A particle in an octomino

· A · B · ·
C D E F G H

A to H are unit squares. Bound the lowest eigenvalue λ of the continuum −∇² in the lettered region, with ψ = 0 on its walls. Which shared edges matter most to the lower bound?

Bounds are rounded outwards (lower ones down, upper ones up). Gaps, losses and percentages come from the printed bounds.

Enlarging the region lowers λ, so the enclosing 6×2 box gives λ ≥ π²(1/36 + 1/4) ≥ 2.741. Rounding it into a disc of the same area 8 also lowers it (Faber–Krahn), so λ ≥ 2.4048²π/8 ≥ 2.271. Along a wall-to-wall chord of length ℓ, the kinetic energy is at least π²/ℓ² per unit probability. Summed over the axis-parallel chords through a point, 1/ℓ² is 1/36 + 1/4 = 5/18 in D and F; 1/36 + 1 = 37/36 in C, E, G and H; 1/4 + 1 = 5/4 in A and B. So λ ≥ 5π²/18 ≥ 2.741.

The inscribed 6×1 rectangle CDEFGH gives λ ≤ 37π²/36 ≤ 10.15. A better trial state mixes the normalized ground states of three rectangles, each extended by zero: u₁ on CDEFGH (6×1, level 10.15), u₂ on AD (1×2, level 12.34) and u₃ on BF (1×2, level 12.34). Where they overlap, (∫uᵢuⱼ, ∫∇uᵢ·∇uⱼ) is (0.219, 0.601) for u₁u₂; (0.299, 0.821) for u₁u₃. These are rounded to the safe side, and ψ = 10u₁ + 4u₂ + 5u₃ has ∫ψ² ≥ 188.42 and ∫|∇ψ|² ≤ 1651.12, so λ ≤ 8.763.

Hersch's method gives each shared edge its own number p, and adds p∫ψ² over that edge to the energy on one side and −p∫ψ² on the other, which changes nothing in total. Each square then separates into intervals with these Robin coefficients at their ends (∞ at walls), and λ is at least the lowest square's level. The table gives each interval's two coefficients and its ground state, with rounded constants and coordinates measured within the square, and adds up the exact levels, each rounded down.

square | x ends: ground state | y ends: ground state | level ≥
A | (∞, ∞): sin(πx) | (−1.7, ∞): sinh(1.55(1−y)) | 9.86 − 2.42 = 7.44
B | (∞, ∞): sin(πx) | (−1.7, ∞): sinh(1.55(1−y)) | 9.86 − 2.42 = 7.44
C | (∞, −1.7): sinh(1.55x) | (∞, ∞): sin(πy) | −2.42 + 9.86 = 7.44
D | (1.7, 1.1): cos(1.49x − 0.85) | (∞, 1.7): sin(2.22y) | 2.21 + 4.94 = 7.15
E | (−1.1, −1.1): cosh(1.63x − 0.82) | (∞, ∞): sin(πy) | −2.67 + 9.86 = 7.19
F | (1.1, 1.6): cos(1.47x − 0.64) | (∞, 1.7): sin(2.22y) | 2.16 + 4.94 = 7.10
G | (−1.6, 1.7): sinh(1.60(1−x) + 1.7) | (∞, ∞): sin(πy) | −2.55 + 9.86 = 7.31
H | (−1.7, ∞): sinh(1.55(1−x)) | (∞, ∞): sin(πy) | −2.42 + 9.86 = 7.44

Hence λ ≥ 7.10, set by F. Subdividing tightens this. Each row below uses the optimal p on its grid for the lower bound, and Rayleigh–Ritz with piecewise biquadratic functions for the upper one. Graded parts grow as 1:3:5:… from both ends.

parts per side | numbers p | functions | lower | upper | gap/upper | time
1 | 7 | 15 | 7.21 | 8.10 | 11% | 8 ms
2 equal | 46 | 93 | 7.31 | 7.97 | 8.3% | 10 ms
4 equal | 220 | 441 | 7.57 | 7.90 | 4.2% | 30 ms
8 equal | 952 | 1905 | 7.72 | 7.87 | 1.9% | 0.1 s
8 graded | 952 | 1905 | 7.788 | 7.854 | 0.84% | 0.1 s
16 graded | 3952 | 7905 | 7.832 | 7.852 | 0.25% | 0.6 s

The certificate's 7.10 closes 85% of the gap between the chords' 2.741 and the upper bound 7.852.

The undivided squares give 7.213 with optimal p. Here one edge at a time is held at p = 0, a plain Neumann cut, and the others are re-optimized.

edge | size of its best p | λ ≥ | loss
B–F | 1.76 | 5.505 | 1.708
A–D | 1.76 | 5.531 | 1.682
C–D | 1.76 | 6.309 | 0.904
F–G | 1.63 | 6.309 | 0.904
E–F | 1.14 | 6.332 | 0.881
D–E | 1.05 | 6.354 | 0.859
G–H | 1.76 | 7.189 | 0.024